Two-dimensional C₂¹¹⁺ at a bond length of 0.6, odd in x: a lower bound from the local energy, built term by term

An electron moves in the xz plane around two fixed nuclei on the z axis: A, of charge 6, at z = −0.3, and B, of charge 6, at z = 0.3. Its distances are a from A and b from B. E is the lowest level that is odd in x. In atomic units, without the constant Coulomb energy between A and B,
  H = −∇²/2 + V, with V = −6/a − 6/b.
A large variational calculation gives E ≈ −18.8135 (computed), and the continuum for this symmetry starts at 0. The task is to prove a lower bound without a basis set.

The configurations are |a − b| ≤ 0.6 ≤ a + b. Let c = (a² + b² − 0.36)/(2ab), the cosine of the angle between the directions to A and B. The lowest state is unique and has no nodes beyond those that its symmetry forces, so it is χ times a function of a and b that is symmetric in a and b, where χ = x. As ∇²χ = 0, ∇²(χf) = χΔf, where Δf = ∇²f + 2∇χ·∇f/χ. Then
  |∇a|² = 1, |∇b|² = 1, ∇a·∇b = c, Δa = 3/a, Δb = 3/b.

The local energy of φ = χ exp(−S) is
  W = Hφ/φ = V + ΔS/2 − |∇S|²/2.
For any state ψ of this form, integration by parts gives ⟨ψ|H − W|ψ⟩ = ∫|∇ψ − ψ∇φ/φ|²/2 ≥ 0, so E ≥ inf W (Barta's inequality). Here S must be finite inside the region. It may have cusps, but no kink across a line, which would add a delta function to W. W is concave in the coefficients of S, so optimizing them is a convex problem with one constraint for each configuration, and only a few constraints are active. Adding a multiple of f to S changes W at the rate Δf/2 − ∇S·∇f. It can raise the best bound by at most its coefficient times the sum of these rates, weighted by the active constraints' Lagrange multipliers. Limits are for ε → 0⁺. Where W diverges, the constraint is that its leading coefficient is not negative, and the rates are those of that coefficient. The rates use the printed coefficients. Multipliers and optimized values are only computed. The multipliers add up to 1, apart from those where W diverges, and negligible ones are left out. “Proved” means that W ≥ the bound, with its denominators cleared, was verified rigorously for all configurations by Bernstein subdivision. Proved bounds are rounded down, and the gaps and their percentages come from the bounds and E as printed.

Start with S = α(a + b), for which
  W = 3(α − 4)/(2a) + 3(α − 4)/(2b) − α² − α²c.
With α = 4, E ≥ −32 is proved, which leaves a gap of 13 to the computed E.
At the optimum, the active constraints are:
  (1) a = 1.1, b = 0.5 (on the axis, on the side of B): W = −2α² + 48α/11 − 192/11, multiplier 1
  (2) a = 0.6 + ε, b = ε (at B): εW → 3α/2 − 6, multiplier 7.8
Constraint (1) lies on a = 0.6 + b, where
  W = 3(α − 4)/(2b) − 2α² + 15(α − 4)/(2(3 + 5b)).

Each new term comes from a scan of simple ones, with constants sized from the variational wave function. Every candidate in turn is added, with all the coefficients roughly optimized, and one is picked by how much of the gap it closes, with a penalty for a long Δf. The other candidates shown are sampled afterwards, favouring those that gain, but leaving out any that beat it or nearly tie. Pairs of the candidates shown are tried too, though some may be skipped. A pair is kept only if it looks clearly better than those tried that include the term picked and have no tiny coefficient. The search also tries dropping a term that it added earlier, or changing any constant in it. These tries are reported only when they are adopted.

Round 1. About 30 candidates are tried for a term βf, including these:
  f = (a − b)⁶, Δf = 18(a − b)⁵/a − 18(a − b)⁵/b + 60(1 − c)(a − b)⁴.
  f = a²/(0.3 + a²) + b²/(0.3 + b²), Δf = 8/(0.3 + a²) − 16a²/(0.3 + a²)² + 8a⁴/(0.3 + a²)³ + 8/(0.3 + b²) − 16b²/(0.3 + b²)² + 8b⁴/(0.3 + b²)³.
  f = a²/(0.1 + a²) + b²/(0.1 + b²), Δf = 8/(0.1 + a²) − 16a²/(0.1 + a²)² + 8a⁴/(0.1 + a²)³ + 8/(0.1 + b²) − 16b²/(0.1 + b²)² + 8b⁴/(0.1 + b²)³.
  f = ab/(0.3 + a + b), Δf = 3a/(b(0.3 + a + b)) + 3b/(a(0.3 + a + b)) + 2c/(0.3 + a + b) − a(5 + 2c)/(0.3 + a + b)² − b(5 + 2c)/(0.3 + a + b)² + 4ab(1 + c)/(0.3 + a + b)³.
One more from the sample is left out, because its weighted sum of rates is unreliable.
With all the coefficients optimized again:
  f | rates at (1), (2) | weighted sum | best β | bound
  (a − b)⁶ | −0.76, −0.70 | −6.2 | −4.2 | −23.4
  a²/(0.3 + a²) + b²/(0.3 + b²) | −8.0, 0 | −8 | no gain (meaning under about 1% of what is left to gain)
  a²/(0.1 + a²) + b²/(0.1 + b²) | −6.6, 0 | −6.6 | no gain
  ab/(0.3 + a + b) | −2.9, 1 | 4.9 | 5.8 | −20.8
Keep ab/(0.3 + a + b), so that S = α(a + b) + βab/(0.3 + a + b).
With β = 6 and α = 1.25, E ≥ −20.84 is proved, which leaves a gap of 2.0.
At the optimum, the active constraints are:
  (1) a = 0.865, b = 0.265 (on the axis, on the side of B): multiplier 0.7
  (2) a = 0.3, b = 0.3 (between A and B, in the midplane): W = 10α + 10β/9 − 40, multiplier 0.3

Round 2. About 30 candidates are tried for a term γf, including these:
  f = b/(0.2 + a) + a/(0.2 + b), Δf = 3/(b(0.2 + a)) − 3b/(a(0.2 + a)²) − 2c/(0.2 + a)² + 2b/(0.2 + a)³ + 3/(a(0.2 + b)) − 3a/(b(0.2 + b)²) − 2c/(0.2 + b)² + 2a/(0.2 + b)³.
  f = 1/(a + b), Δf = −3/(a(a + b)²) − 3/(b(a + b)²) + 4(1 + c)/(a + b)³.
  f = a²/(2 + a) + b²/(2 + b), Δf = 8/(2 + a) − 7a/(2 + a)² + 2a²/(2 + a)³ + 8/(2 + b) − 7b/(2 + b)² + 2b²/(2 + b)³.
  f = b/(0.5 + a) + a/(0.5 + b), Δf = 3/(b(0.5 + a)) − 3b/(a(0.5 + a)²) − 2c/(0.5 + a)² + 2b/(0.5 + a)³ + 3/(a(0.5 + b)) − 3a/(b(0.5 + b)²) − 2c/(0.5 + b)² + 2a/(0.5 + b)³.
  f = a²/(0.3 + a²) + b²/(0.3 + b²).
One more from the sample is left out, because its weighted sum of rates is unreliable.
With all the coefficients optimized again:
  f | rates at (1), (2) | weighted sum | best γ | bound
  b/(0.2 + a) + a/(0.2 + b) | −3.9, 21 | 3.6 | 0.14 | −20.34
  1/(a + b) | 6.2, −28 | −4.1 | −0.16 | −20.33
  a²/(2 + a) + b²/(2 + b) | −1.7, 3.1 | −0.26 | −2.2 | −20.36
  b/(0.5 + a) + a/(0.5 + b) | −4.88, 12.1 | 0.21 | 1.2 | −20.54
  a²/(0.3 + a²) + b²/(0.3 + b²) | −2.2, 12 | 2.1 | 0.65 | −19.53
Keep a²/(0.3 + a²) + b²/(0.3 + b²), so that S = α(a + b) + βab/(0.3 + a + b) + γ(a²/(0.3 + a²) + b²/(0.3 + b²)).
With γ = 0.65, β = 5 and α = 0.72, E ≥ −19.56 is proved, which leaves a gap of 0.75.
At the optimum, the active constraints are:
  (1) a = 0.426, b = 0.426 (in the midplane): multiplier 0.612
  (2) a = 0.867, b = 0.267 (on the axis, on the side of B): multiplier 0.38
  (3) a = 0.52, b = 0.08 (between A and B, on the side of B): multiplier 0.006
  (4) a = 0.65, b = 0.05 (on the axis, on the side of B): multiplier 0.002

Round 3. About 30 candidates are tried for a term δf, including these:
  f = a² + b², Δf = 16. It makes ε²W → −8δ² at a = 1/ε + 0.6, b = 1/ε, so δ = 0.
  f = b/(2 + a) + a/(2 + b), Δf = 3/(b(2 + a)) − 3b/(a(2 + a)²) − 2c/(2 + a)² + 2b/(2 + a)³ + 3/(a(2 + b)) − 3a/(b(2 + b)²) − 2c/(2 + b)² + 2a/(2 + b)³.
  f = ab/(3 + a + b), Δf = 3a/(b(3 + a + b)) + 3b/(a(3 + a + b)) + 2c/(3 + a + b) − a(5 + 2c)/(3 + a + b)² − b(5 + 2c)/(3 + a + b)² + 4ab(1 + c)/(3 + a + b)³.
  f = 1/(a + b).
  f = ln(0.3 + a²) + ln(0.3 + b²), Δf = 8/(0.3 + a²) − 4a²/(0.3 + a²)² + 8/(0.3 + b²) − 4b²/(0.3 + b²)².
  f = (a − b)²/(0.3 + (a − b)²), Δf = 36(9 − 190a² + 380ab − 190b²)/(5ab(3 + 10a² − 20ab + 10b²)³).
  f = a²/(1 + a²) + b²/(1 + b²), Δf = 8/(1 + a²) − 16a²/(1 + a²)² + 8a⁴/(1 + a²)³ + 8/(1 + b²) − 16b²/(1 + b²)² + 8b⁴/(1 + b²)³.
With all the coefficients optimized again:
  f | rates at (1), (2), (3), (4) | weighted sum | best δ | bound
  b/(2 + a) + a/(2 + b) | 0.667, −1.65, 7.40, 3.75 | −0.17 | −1.4 | −19.41
  ab/(3 + a + b) | 0.13, −0.0048, 2.2, 4.4 | 0.10 | 2.6 | −19.41
  1/(a + b) | 0.79, 5.3, −60, −33 | 2.1 | 0.022 | −19.51
  ln(0.3 + a²) + ln(0.3 + b²) | 4.2, −4.3, 21, 5.8 | 1.1 | 0.26 | −19.39
  (a − b)²/(0.3 + (a − b)²) | 6.6, −3.2, −15, −23 | 2.7 | 0.0082 | −19.51
  a²/(1 + a²) + b²/(1 + b²) | 1.6, −1.5, 6.9, 1.4 | 0.45 | 0.56 | −19.38
Some of their pairs, including the one that looked best, as δf + ηg:
  f | g | best δ, η | bound
  b/(2 + a) + a/(2 + b) | a²/(1 + a²) + b²/(1 + b²) | −0.56, 0.45 | −19.36
  ab/(3 + a + b) | 1/(a + b) | 7.3, −0.13 | −19.21
  1/(a + b) | ln(0.3 + a²) + ln(0.3 + b²) | −0.19, 1.1 | −19.09
  1/(a + b) | a²/(1 + a²) + b²/(1 + b²) | −0.15, 2.2 | −19.17
Keep 1/(a + b) and ln(0.3 + a²) + ln(0.3 + b²), so that S = α(a + b) + βab/(0.3 + a + b) + γ(a²/(0.3 + a²) + b²/(0.3 + b²)) + δ/(a + b) + η(ln(0.3 + a²) + ln(0.3 + b²)).
With η = 1, δ = −0.18, γ = −0.09, β = 7.3 and α = −0.915, E ≥ −19.1 is proved, which leaves a gap of 0.29.
At the optimum, the active constraints are:
  (1) a = 0.79, b = 0.41 (on the side of B): multiplier 0.65
  (2) a = 0.537, b = 0.185 (on the side of B): multiplier 0.35

Round 4. The term a²/(0.3 + a²) + b²/(0.3 + b²) now adds little, as the others alone can reach −19.098.
Drop it, so that S = α(a + b) + βab/(0.3 + a + b) + δ/(a + b) + η(ln(0.3 + a²) + ln(0.3 + b²)).
With η = 0.9, δ = −0.16, β = 7.1 and α = −0.77, E ≥ −19.11 is proved, which leaves a gap of 0.30.
At the optimum, the active constraints are:
  (1) a = 0.753, b = 0.383 (on the side of B): multiplier 0.73
  (2) a = 0.524, b = 0.172 (on the side of B): multiplier 0.27

Round 5. About 20 candidates are tried for a term γf, including these:
  f = ln(0.2 + a) + ln(0.2 + b), Δf = 3/(a(0.2 + a)) − 1/(0.2 + a)² + 3/(b(0.2 + b)) − 1/(0.2 + b)².
  f = ln(0.1 + ab), Δf = 3a/(b(0.1 + ab)) + 3b/(a(0.1 + ab)) + 2c/(0.1 + ab) − a²/(0.1 + ab)² − b²/(0.1 + ab)² − 2abc/(0.1 + ab)².
  f = ln(0.3 + a + b), Δf = 3/(a(0.3 + a + b)) + 3/(b(0.3 + a + b)) − 2(1 + c)/(0.3 + a + b)².
One more from the sample is left out, because its weighted sum of rates is unreliable.
With all the coefficients optimized again:
  f | rates at (1), (2) | weighted sum | best γ | bound
  ln(0.2 + a) + ln(0.2 + b) | −5.59, 13.7 | −0.38 | −0.28 | −19.011
  ln(0.1 + ab) | −5.58, 12.6 | −0.67 | −0.13 | −19.033
  ln(0.3 + a + b) | −2.79, 7.21 | −0.09 | −0.66 | −19.064
Keep ln(0.2 + a) + ln(0.2 + b), so that S = α(a + b) + βab/(0.3 + a + b) + δ/(a + b) + η(ln(0.3 + a²) + ln(0.3 + b²)) + γ(ln(0.2 + a) + ln(0.2 + b)).
With γ = −0.3, η = 0.8, δ = −0.28, β = 7.94 and α = −0.46, E ≥ −19.02 is proved, which leaves a gap of 0.21.

In all, S = −0.46(a + b) + 7.94ab/(0.3 + a + b) − 0.28/(a + b) + 0.8(ln(0.3 + a²) + ln(0.3 + b²)) − 0.3(ln(0.2 + a) + ln(0.2 + b))
gives E ≥ −19.02. The gap is 1.6% of the first one, and 1.1% of the binding energy. Optimized, all the terms give −19.01, and leaving out one that was added earlier would give:
  without ab/(0.3 + a + b): −22.1
  without 1/(a + b): −19.42
  without ln(0.3 + a²) + ln(0.3 + b²): −19.82